A two-dimensional donor in a disc with a magnetic field and a flux line: hypervirial bounds

In effective atomic units, H = ½(−i∇ + A)² − 1/r acts in the 2D continuum region r < 5, with ψ = 0 at r = 5. The vector potential A_φ = 0.125r + (1/3)/r describes a uniform field B = 0.25 and a line of 1/3 flux quanta at the centre. States go as e^(imφ). The wave function is regular at r = 0. Use moments of the density to locate E, the lowest level with m = 1, and its force on the wall at r = R = 5, meaning −∂E/∂R at fixed potential. Levels are counted within that sector.

Bounds, including intermediate ones, are rounded outwards (lower ones down, upper ones up), and the e at which the search starts is rounded down. Gaps come from the printed numbers.

Here ½(m/r + A_φ)² = (8/9)/r² + 1/6 + 0.0078125r², so the kinetic energy has angular momentum 4/3. With r = 5x and e = 50E, u = √r × (radial function) obeys −u″ + Qu = eu, where Q = (55/36)/x² − 10/x + 25/3 + (625/64)x². Let ∫u² dx = 1 and w = u′(1)². For g(0) = 0, the commutator with g∂ + ∂g gives ⟨Dg⟩ = g(1)w, where Dg = ½g‴ + 2(e − Q)g′ − Q′g. So
  g = x: w = 2e + 10⟨1/x⟩ − 50/3 − (625/16)⟨x²⟩
  g = x²: w = 4e⟨x⟩ − (55/18)⟨1/x⟩ + 30 − (100/3)⟨x⟩ − (1875/32)⟨x³⟩
  g = x³: w = 6e⟨x²⟩ − 28/9 + 50⟨x⟩ − 50⟨x²⟩ − (625/8)⟨x⁴⟩
  g = x⁴: w = 8e⟨x³⟩ + (17/6)⟨x⟩ + 70⟨x²⟩ − (200/3)⟨x³⟩ − (3125/32)⟨x⁵⟩
  g = x⁵: w = 10e⟨x⁴⟩ + (160/9)⟨x²⟩ + 90⟨x³⟩ − (250/3)⟨x⁴⟩ − (1875/16)⟨x⁶⟩
  g = x⁶: w = 12e⟨x⁵⟩ + (805/18)⟨x³⟩ + 110⟨x⁴⟩ − 100⟨x⁵⟩ − (4375/32)⟨x⁷⟩
  g = x⁷: w = 14e⟨x⁶⟩ + (260/3)⟨x⁴⟩ + 130⟨x⁵⟩ − (350/3)⟨x⁶⟩ − (625/4)⟨x⁸⟩
  g = x⁸: w = 16e⟨x⁷⟩ + (2639/18)⟨x⁵⟩ + 150⟨x⁶⟩ − (400/3)⟨x⁷⟩ − (5625/32)⟨x⁹⟩
If Dg > 0 inside and g(1) ≤ 0, the two sides have opposite signs, so no level has that e. Dg is linear in e, so checking two energies excludes all between. The windows below are placed knowing the levels, from local-energy bounds.

The terms 1/6 + 0.0078125r² are at least 1/6. Removing the wall at r = 5 lowers every level, to the Coulomb level n = 4/3 + 1/2 = 11/6, so E ≥ −1²/(2·(11/6)²) + 1/6 ≥ 0.01790. The search therefore starts at e = 0.

g = x + 2x² − 31x³ + 70x⁴ − 62x⁵ + 20x⁶ has g(1) = 0 and
  x·Dg = e(2x + 8x² − 186x³ + 560x⁴ − 620x⁵ + 240x⁶) + 35/9 + (1258/9)x − (4255/3)x² + (764455/144)x³ − (1363595/144)x⁴ + (234925/24)x⁵ − (141375/16)x⁶ + (58125/8)x⁷ − (21875/8)x⁸.
At e = 0 that is 35/9 + (1258/9)x − (4255/3)x² + (764455/144)x³ − (1363595/144)x⁴ + (234925/24)x⁵ − (141375/16)x⁶ + (58125/8)x⁷ − (21875/8)x⁸, which stays above 0.27 on 0 < x < 1, coming closest near x = 0.72.
At e = 5 that is 35/9 + (1348/9)x − (4135/3)x² + (630535/144)x³ − (960395/144)x⁴ + (160525/24)x⁵ − (122175/16)x⁶ + (58125/8)x⁷ − (21875/8)x⁸, which stays above 0.087 on 0 < x < 1, coming closest near x = 0.66.
This excludes 0 ≤ e ≤ 5.

g = 3x + 8x² + 127x³ − 890x⁴ + 2017x⁵ − 2186x⁶ + 1170x⁷ − 249x⁸ has g(1) = 0 and
  x·Dg = e(6x + 32x² + 762x³ − 7120x⁴ + 20170x⁵ − 26232x⁶ + 16380x⁷ − 3984x⁸) + 50/9 − (1846/9)x + (10685/3)x² − (4738955/144)x³ + (5134745/36)x⁴ − (7609565/24)x⁵ + (20213179/48)x⁶ − (6563475/16)x⁷ + (5313075/16)x⁸ − (365625/2)x⁹ + (1400625/32)x¹⁰.
At e = 5 that is 50/9 − (1576/9)x + (11165/3)x² − (4190315/144)x³ + (3853145/36)x⁴ − (5189165/24)x⁵ + (13917499/48)x⁶ − (5253075/16)x⁷ + (4994355/16)x⁸ − (365625/2)x⁹ + (1400625/32)x¹⁰, which stays above 0.54 on 0 < x < 1, coming closest near x = 0.30.
At e = 7 that is 50/9 − (1468/9)x + (11357/3)x² − (3970859/144)x³ + (3340505/36)x⁴ − (4221005/24)x⁵ + (11399227/48)x⁶ − (4728915/16)x⁷ + (4866867/16)x⁸ − (365625/2)x⁹ + (1400625/32)x¹⁰, which stays above 0.07 on 0 < x < 1, coming closest near x = 0.38.
This excludes 5 ≤ e ≤ 7.

g = x + x² − 237x³ + 1338x⁴ − 2959x⁵ + 3197x⁶ − 1698x⁷ + 357x⁸ has g(1) = 0 and
  x·Dg = e(2x + 4x² − 1422x³ + 10704x⁴ − 29590x⁵ + 38364x⁶ − 23772x⁷ + 5712x⁸) + 125/18 + (2252/3)x − (24277/3)x² + (7612775/144)x³ − (61226395/288)x⁴ + (11270615/24)x⁵ − (29700667/48)x⁶ + (9574525/16)x⁷ − (15510075/32)x⁸ + (530625/2)x⁹ − (2008125/32)x¹⁰.
At e = 17 that is 125/18 + (2354/3)x − (24073/3)x² + (4131719/144)x³ − (8819611/288)x⁴ − (802105/24)x⁵ + (1604357/48)x⁶ + (3108541/16)x⁷ − (12402747/32)x⁸ + (530625/2)x⁹ − (2008125/32)x¹⁰, which stays above 0.66 on 0 < x < 1, coming closest near x = 0.57.
At e = 24 that is 125/18 + (2396/3)x − (23989/3)x² + (2698343/144)x³ + (12759653/288)x⁴ − (5773225/24)x⁵ + (14494661/48)x⁶ + (446077/16)x⁷ − (11123259/32)x⁸ + (530625/2)x⁹ − (2008125/32)x¹⁰, which stays above 0.4 on 0 < x < 1, coming closest near x = 0.72.
This excludes 17 ≤ e ≤ 24.

Local-energy bounds show that the lowest level is the only one between e = 7 and 17, with the next Δ ≈ 34.1 higher. For each degree of g, linear programs extend chains of excluded windows inwards from those two values until the steps become small, each aimed part of the way to the known level and checked exactly. On what is left, any g with g(1) = 1 puts w between the extremes of Dg.
degree | new windows | e ≥ | e ≤ | gap/Δ | w ≥ | w ≤ | seconds
4 | 0 | 7 | 17 | 0.29 | 0 | 29 | 0.06
6 | 0 | 7 | 17 | 0.29 | 11 | 29 | 0.09
8 | 11 | 7.6 | 9.3 | 0.050 | 12.3 | 14.9 | 0.3
10 | 17 | 8.560 | 8.585 | 7.3e-4 | 13.802 | 13.841 | 0.5
12 | 16 | 8.57235 | 8.57304 | 2.0e-5 | 13.8212 | 13.8224 | 0.6
The best of these give 0.171447 ≤ E ≤ 0.171461, and the force w/(2R³) = w/250 lies between 0.0552848 and 0.0552896.

The eigenfunction has e ≈ 8.57, ⟨1/x⟩ ≈ 2.382, ⟨x⟩ ≈ 0.4899 and ⟨x²⟩ ≈ 0.2683 (uncertified), so the first relation reads w ≈ 17.14 + 23.82 − 16.67 − 10.48 ≈ 13.8.